Cutting a 16-site piece of the square lattice into fragments: lower bounds in the Hubbard model

The sites, with one orbital each, lie on a square grid:

 1   2   3   4       5   6
 7   8   9  10  11  12  13
    14  15
    16

The 20 nearest-neighbour bonds are 1–2–3–4, 5–6, 7–8–…–13, 14–15, 1–7, 2–8, 3–9, 4–10, 5–12, 6–13, 8–14, 9–15 and 14–16. The Hamiltonian is H = −t Σ hᵢⱼ + U Σ nᵢ↑nᵢ↓, where hᵢⱼ = Σσ (c†ᵢσ cⱼσ + h.c.) hops along a bond. Here t = 1 and U = 3, so energies are in units of t.

We bound E₀, the lowest energy of this finite lattice model with eight electrons, using interacting pieces of at most six sites.

Bounds are rounded outwards (lower ones down, upper ones up, after a tiny safety margin that can shift even round values), unless marked “about”. Gaps and percentages come from the printed numbers.

From above, the best determinant found gives −13.707 and a matrix-product state of bond dimension 200 gives E₀ ≤ −14.650, with a hopping energy of −16.1. For a lower bound, put xᵢ = nᵢ − 1 and qᵢ = xᵢ²/2. Since Σxᵢ = −8, the on-site terms equal 3Σqᵢ − 12, and any multiple μ(Σxᵢ + 8) can be subtracted. If H is cut into pieces, E₀ is at least the sum of their lowest eigenvalues, each taken over all electron numbers N and spins S (Anderson's bound).

Start with the bonds. Each term is shared equally among those of the 20 pieces that contain it. Here μ = −3.6, which leaves a constant of 16.8. Like pieces share a row.

piece | how many | N, S | energy ≥
−h₁₂ + 1.5q₁ + q₂ + 1.8x₁ + 1.2x₂ | 8 | 1, 1/2 | −1.891
−h₁₇ + 1.5(q₁ + q₇) + 1.8(x₁ + x₇) | 3 | 0, 0 | −2.101
−h₂₃ + q₂ + q₃ + 1.2(x₂ + x₃) | 1 | 1, 1/2 | −1.701
−h₂₈ + q₂ + 0.75q₈ + 1.2x₂ + 0.9x₈ | 4 | 2, 0 | −1.625
−h₇₈ + 1.5q₇ + 0.75q₈ + 1.8x₇ + 0.9x₈ | 2 | 1, 1/2 | −1.822
−h₈₉ + 0.75(q₈ + q₉) + 0.9(x₈ + x₉) | 1 | 2, 0 | −1.660
−h₁₄,₁₆ + q₁₄ + 3q₁₆ + 1.2x₁₄ + 3.6x₁₆ | 1 | 0, 0 | −2.801

So E₀ ≥ 16.8 − 8×1.891 − 3×2.101 − 1.701 − 4×1.625 − 2×1.822 − 1.660 − 2.801 = −20.937. The pieces' ground states disagree: ⟨q₁₄⟩ is 0.200 in {8, 14} but 0.500 in {14, 16} (the symmetry-averaged trial state has 0.227). Moving a little of a term to the piece where it contributes the higher energy raises the sum.

The next table tunes the shares, then adds a free-electron piece that spans the whole graph (its minimum is −Σ|one-electron levels|), and then lets overlapping pieces trade terms Sᵢ·Sⱼ, xᵢxⱼ and longer hops that cancel in the sum. Each entry has its own tuned μ. A piece that lies inside a larger one is dropped. A linking piece is a bond that those rings miss, with its neighbours if that makes at most six.

pieces | how many | sites in each | equal | tuned | free piece | trades | gap/hopping energy | seconds
bonds | 20 | 2 | −20.83 | −20.23 | −16.74 | −16.74 | 13% | 1.9
stars (a site and its neighbours) | 15 | 3–5 | −20.05 | −17.47 | −16.11 | −15.42 | 4.8% | 4.1
connected triples | 35 | 3 | −20.51 | −19.05 | −16.21 | −15.87 | 7.6% | 11
squares with linking pieces | 8 | 4–5 | −18.35 | −17.70 | −16.06 | −15.67 | 6.3% | 2.9
connected sets of four | 60 | 4 | −19.75 | −17.93 | −16.12 | −15.36 | 4.4% | 180
fused squares (joined in pairs where they share a bond) with linking pieces | 7 | 4–6 | −17.00 | −15.98 | −15.68 | −15.24 | 3.7% | 12

For the fused squares with linking pieces, the three steps remove 43%, 13% and 19% of the equal shares' gap. The connected sets of four end above the squares with linking pieces, although the latter have up to five sites. Without the free piece, the tuned bonds, stars, connected triples, squares with linking pieces and connected sets of four do worse than simply dropping U, which gives about −16.84.

Here is a whole certificate on the fused squares with linking pieces, with the shares from the column “free piece” rounded. Here μ = −2.34, which leaves a constant of 6.72. A piece's slack is its mean in the trial state less its bound.

piece | copies | N, S | energy ≥ | slack
−0.92h₁₂ − 0.72h₁₇ − 0.39h₂₃ − 0.24h₂₈ − 0.12h₃₉ − 0.46h₇₈ − 0.23h₈₉ + 3(q₁ + q₇) + 2.51q₂ + 0.62q₃ + 1.53q₈ + 0.2q₉ + 2.09x₁ + 1.62x₂ + 0.37x₃ + 1.83x₇ + 0.67x₈ + 0.16x₉ | 1 | 3, 1/2 | −2.914 | 0.099
−0.26h₂₃ − 0.08h₂₈ − 0.66h₃₄ − 0.15h₃₉ − 0.52h₄,₁₀ − 0.17h₈₉ − 0.34h₉,₁₀ + 0.2q₂ + 2.04q₃ + 2.96q₄ + 0.06q₈ + 1.41q₉ + 2.27q₁₀ + 0.18x₂ + 1.3x₃ + 1.93x₄ + 0.09x₈ + 0.64x₉ + 1.17x₁₀ | 1 | 3, 1/2 | −2.007 | 0.165
−0.11h₂₃ − 0.25h₂₈ − 0.21h₃₉ − 0.13h₈₉ − 0.33h₈,₁₄ − 0.37h₉,₁₅ − 0.43h₁₄,₁₅ + 0.29q₂ + 0.34q₃ + 1.38q₈ + 1.35q₉ + 1.43q₁₄ + 2.2q₁₅ + 0.24x₂ + 0.27x₃ + 0.7(x₈ + x₉ + x₁₄) + 1.31x₁₅ | 1 | 4, 1 | −1.531 | 0.189
−0.02h₄,₁₀ − 0.01(h₉,₁₀ + h₁₁,₁₂) − 0.03h₁₀,₁₁ + 0.04(q₄ + q₉) + 0.19q₁₀ + 0.15q₁₁ + 0.01q₁₂ + 0.02(x₄ + x₉) + 0.1x₁₀ + 0.09x₁₁ + 0.01x₁₂ | 1 | 2, 0 | −0.068 | 0.012
−0.74(h₅₆ + h₆,₁₃) − 0.08(h₅,₁₂ + h₁₂,₁₃) + 1.75(q₅ + q₁₃) + 3q₆ − 0.1q₁₂ + 1.31(x₅ + x₁₃) + 2.23x₆ − 0.03x₁₂ | 1 | 2, 0 | −2.218 | 0.037
−0.53(h₅,₁₂ + h₁₂,₁₃) − 0.37h₁₀,₁₁ − 0.49h₁₁,₁₂ + 1.25(q₅ + q₁₃) + 0.54q₁₀ + 2.85q₁₁ + 3.09q₁₂ + 0.83(x₅ + x₁₃) + 0.34x₁₀ + 1.72x₁₁ + 1.91x₁₂ | 1 | 2, 0 | −2.087 | 0.155
−0.05h₈,₁₄ − 0.24h₁₄,₁₅ − 0.52h₁₄,₁₆ + 0.03q₈ + 1.57q₁₄ + 0.8q₁₅ + 3q₁₆ − 0.01x₈ + 0.92x₁₄ + 0.5x₁₅ + 1.86x₁₆ | 1 | 2, 0 | −0.997 | 0.067
−0.08h₁₂ − 0.28h₁₇ − 0.24h₂₃ − 0.43h₂₈ − 0.34h₃₄ − 0.52h₃₉ − 0.46h₄,₁₀ − 0.26(h₅₆ + h₆,₁₃) − 0.39(h₅,₁₂ + h₁₂,₁₃) − 0.54h₇₈ − 0.47h₈₉ − 0.62h₈,₁₄ − 0.65h₉,₁₀ − 0.63h₉,₁₅ − 0.6h₁₀,₁₁ − 0.5h₁₁,₁₂ − 0.33h₁₄,₁₅ − 0.48h₁₄,₁₆ + 0.25x₁ + 0.3x₂ + 0.4x₃ + 0.39x₄ + 0.2(x₅ + x₁₃) + 0.11x₆ + 0.51x₇ + 0.89x₈ + 0.82x₉ + 0.73x₁₀ + 0.53(x₁₁ + x₁₅) + 0.45x₁₂ + 0.72x₁₄ + 0.48x₁₆ | 1 | free | −10.595 | 0.322

So E₀ ≥ 6.72 − 2.914 − 2.007 − 1.531 − 0.068 − 2.218 − 2.087 − 0.997 − 10.595 = −15.697. The slacks add up to 1.046, which is this certificate's gap up to rounding, and 31% of that lies in the free piece. The best entry in the table of all the cuts gives −15.24 ≤ E₀ ≤ −14.650.